The quantum defect of the 1s nf series around a charge 2 with an inner muon

In atomic units and in the continuum, with a fixed centre, H = p₁²/414 + p₂²/2 − 2/r₁ − 2/r₂ + 1/r₁₂. Write its levels with L = 3 and odd parity as −414 + εₙ, for n = 4, 5, …, and bound εₙ.

Final and intermediate bounds are rounded outwards (lower ones down, upper ones up), with their coefficients rounded in the safe direction. Gaps come from the printed bounds.

1. Projection. Let P put particle 1 in e^(−414r), at −414. States orthogonal to P lie above −207/2 − 2 = −211/2 even without repulsion. As ⟨r₁²⟩ = 1/57132 ≤ 0.00419², Pr₁₂P ≤ √(r² + 0.00419²)P, with r = r₂. By Cauchy–Schwarz 1/r₁₂ ≥ P(Pr₁₂P)⁻¹P, so the εₙ lie above the f levels of V = −2/r + 1/√(r² + 0.00419²).

2. Tangents. With y = r/0.00419, the repulsion is 0.00419f(y)/r², where f = y²/√(1 + y²). Its slope y(y² + 2)/(1 + y²)^(3/2) rises until y = √2 and then stays above 1, so f lies above its tangents of slope at most 1, whose coefficients are rounded down here. Each gives a Coulomb potential with a 1/r² term, which is solved by lowering ℓ and n by some δ. The rows include the best of six tangents tried.
At y = 8/15, the line 0.836y − 0.196 gives V ≥ −1.164/r − 0.000822/r², δ = 3.5 − √(3.5² − 0.001644) ≤ 0.000235 and ε₄ ≥ −1.164²/(2·3.999765²) ≥ −0.04234548.
At y = 3/4, the line 0.984y − 0.288 gives V ≥ −1.016/r − 0.00121/r², δ = 3.5 − √(3.5² − 0.00242) ≤ 0.000346 and ε₄ ≥ −1.016²/(2·3.999654²) ≥ −0.03226359.
At y² = (√5 − 1)/2, the line y − 0.301 gives V ≥ −1/r − 0.00127/r², δ = 3.5 − √(3.5² − 0.00254) ≤ 0.000363 and ε₄ ≥ −1²/(2·3.999637²) ≥ −0.03125568.

3. Trial states. The cloud of e^(−414r) has the potential 1/r − (414 + 1/r)e^(−828r) < 1/r. So outer orbitals of charge 1 give εₙ ≤ −1/(2n²), by min–max. In particular ε₄ ≤ −1/32 = −0.03125.

Result: −0.03125568 ≤ ε₄ ≤ −0.03125. Relative to the fully screened binding energy, 1/32, the gaps are 35.5% (slope 0.836), 3.2% (slope 0.984) and 0.018% (slope 1). Higher up, with the best of these lines each time:
−0.0200030 ≤ −1²/(2·4.999637²) ≤ ε₅ ≤ −1/50 = −0.02
−0.0138906 ≤ −1²/(2·5.999637²) ≤ ε₆ ≤ −1/72 ≤ −0.0138888
−0.00781321 ≤ −1²/(2·7.999637²) ≤ ε₈ ≤ −1/128 = −0.0078125
−0.001250046 ≤ −1²/(2·19.999637²) ≤ ε₂₀ ≤ −1/800 = −0.00125
Every member's quantum defect lies between 0 and 0.000363.

Second case. With a fixed centre, H = p₁²/414 + p₂²/2 − 3/r₁ − 3/r₂ + 1/r₁₂. Write its levels with L = 3 and odd parity as −1863/2 + εₙ, for n = 4, 5, …, and bound εₙ.

1. Projection. Let P put particle 1 in e^(−621r), at −1863/2. States orthogonal to P lie above −1863/8 − 9/2 = −1899/8 even without repulsion. As ⟨r₁²⟩ = 1/128547 ≤ 0.00279², Pr₁₂P ≤ √(r² + 0.00279²)P, with r = r₂. By Cauchy–Schwarz 1/r₁₂ ≥ P(Pr₁₂P)⁻¹P, so the εₙ lie above the f levels of V = −3/r + 1/√(r² + 0.00279²).

2. Tangents. With y = r/0.00279, the repulsion is 0.00279f(y)/r², where f = y²/√(1 + y²).
At y = 8/15, the line 0.836y − 0.196 gives V ≥ −2.164/r − 0.000547/r², δ = 3.5 − √(3.5² − 0.001094) ≤ 0.000157 and ε₄ ≥ −2.164²/(2·3.999843²) ≥ −0.1463520.
At y = 3/4, the line 0.984y − 0.288 gives V ≥ −2.016/r − 0.000804/r², δ = 3.5 − √(3.5² − 0.001608) ≤ 0.000230 and ε₄ ≥ −2.016²/(2·3.99977²) ≥ −0.1270227.
At y² = (√5 − 1)/2, the line y − 0.301 gives V ≥ −2/r − 0.000840/r², δ = 3.5 − √(3.5² − 0.00168) ≤ 0.000241 and ε₄ ≥ −2²/(2·3.999759²) ≥ −0.1250151.

3. Trial states. The cloud of e^(−621r) has the potential 1/r − (621 + 1/r)e^(−1242r) < 1/r. So outer orbitals of charge 2 give εₙ ≤ −2/n², by min–max. In particular ε₄ ≤ −1/8 = −0.125.

Result: −0.1250151 ≤ ε₄ ≤ −0.125. Relative to the fully screened binding energy, 1/8, the gaps are 17.1% (slope 0.836), 1.6% (slope 0.984) and 0.012% (slope 1). Higher up, with the best of these lines each time:
−0.0800078 ≤ −2²/(2·4.999759²) ≤ ε₅ ≤ −2/25 = −0.08
−0.0555601 ≤ −2²/(2·5.999759²) ≤ ε₆ ≤ −1/18 ≤ −0.0555555
−0.0312519 ≤ −2²/(2·7.999759²) ≤ ε₈ ≤ −1/32 = −0.03125
−0.00500013 ≤ −2²/(2·19.999759²) ≤ ε₂₀ ≤ −1/200 = −0.005
Every member's quantum defect lies between 0 and 0.000241.

Third case. With a fixed centre, H = p₁²/414 + p₂²/2 − 4/r₁ − 4/r₂ + 1/r₁₂. Write its levels with L = 3 and odd parity as −1656 + εₙ, for n = 4, 5, …, and bound εₙ.

1. Projection. Let P put particle 1 in e^(−828r), at −1656. States orthogonal to P lie above −414 − 8 = −422 even without repulsion. As ⟨r₁²⟩ = 1/228528 ≤ 0.00210², Pr₁₂P ≤ √(r² + 0.00210²)P, with r = r₂. By Cauchy–Schwarz 1/r₁₂ ≥ P(Pr₁₂P)⁻¹P, so the εₙ lie above the f levels of V = −4/r + 1/√(r² + 0.00210²).

2. Tangents. With y = r/0.00210, the repulsion is 0.0021f(y)/r², where f = y²/√(1 + y²).
At y = 8/15, the line 0.836y − 0.196 gives V ≥ −3.164/r − 0.000412/r², δ = 3.5 − √(3.5² − 0.000824) ≤ 0.000118 and ε₄ ≥ −3.164²/(2·3.999882²) ≥ −0.3128590.
At y = 3/4, the line 0.984y − 0.288 gives V ≥ −3.016/r − 0.000605/r², δ = 3.5 − √(3.5² − 0.00121) ≤ 0.000173 and ε₄ ≥ −3.016²/(2·3.999827²) ≥ −0.2842826.
At y² = (√5 − 1)/2, the line y − 0.301 gives V ≥ −3/r − 0.000633/r², δ = 3.5 − √(3.5² − 0.001266) ≤ 0.000181 and ε₄ ≥ −3²/(2·3.999819²) ≥ −0.2812755.

3. Trial states. The cloud of e^(−828r) has the potential 1/r − (828 + 1/r)e^(−1656r) < 1/r. So outer orbitals of charge 3 give εₙ ≤ −9/(2n²), by min–max. In particular ε₄ ≤ −9/32 = −0.28125.

Result: −0.2812755 ≤ ε₄ ≤ −0.28125. Relative to the fully screened binding energy, 9/32, the gaps are 11.2% (slope 0.836), 1.1% (slope 0.984) and 0.0091% (slope 1). Higher up, with the best of these lines each time:
−0.180014 ≤ −3²/(2·4.999819²) ≤ ε₅ ≤ −9/50 = −0.18
−0.1250076 ≤ −3²/(2·5.999819²) ≤ ε₆ ≤ −1/8 = −0.125
−0.0703157 ≤ −3²/(2·7.999819²) ≤ ε₈ ≤ −9/128 = −0.0703125
−0.01125021 ≤ −3²/(2·19.999819²) ≤ ε₂₀ ≤ −9/800 = −0.01125
Every member's quantum defect lies between 0 and 0.000181.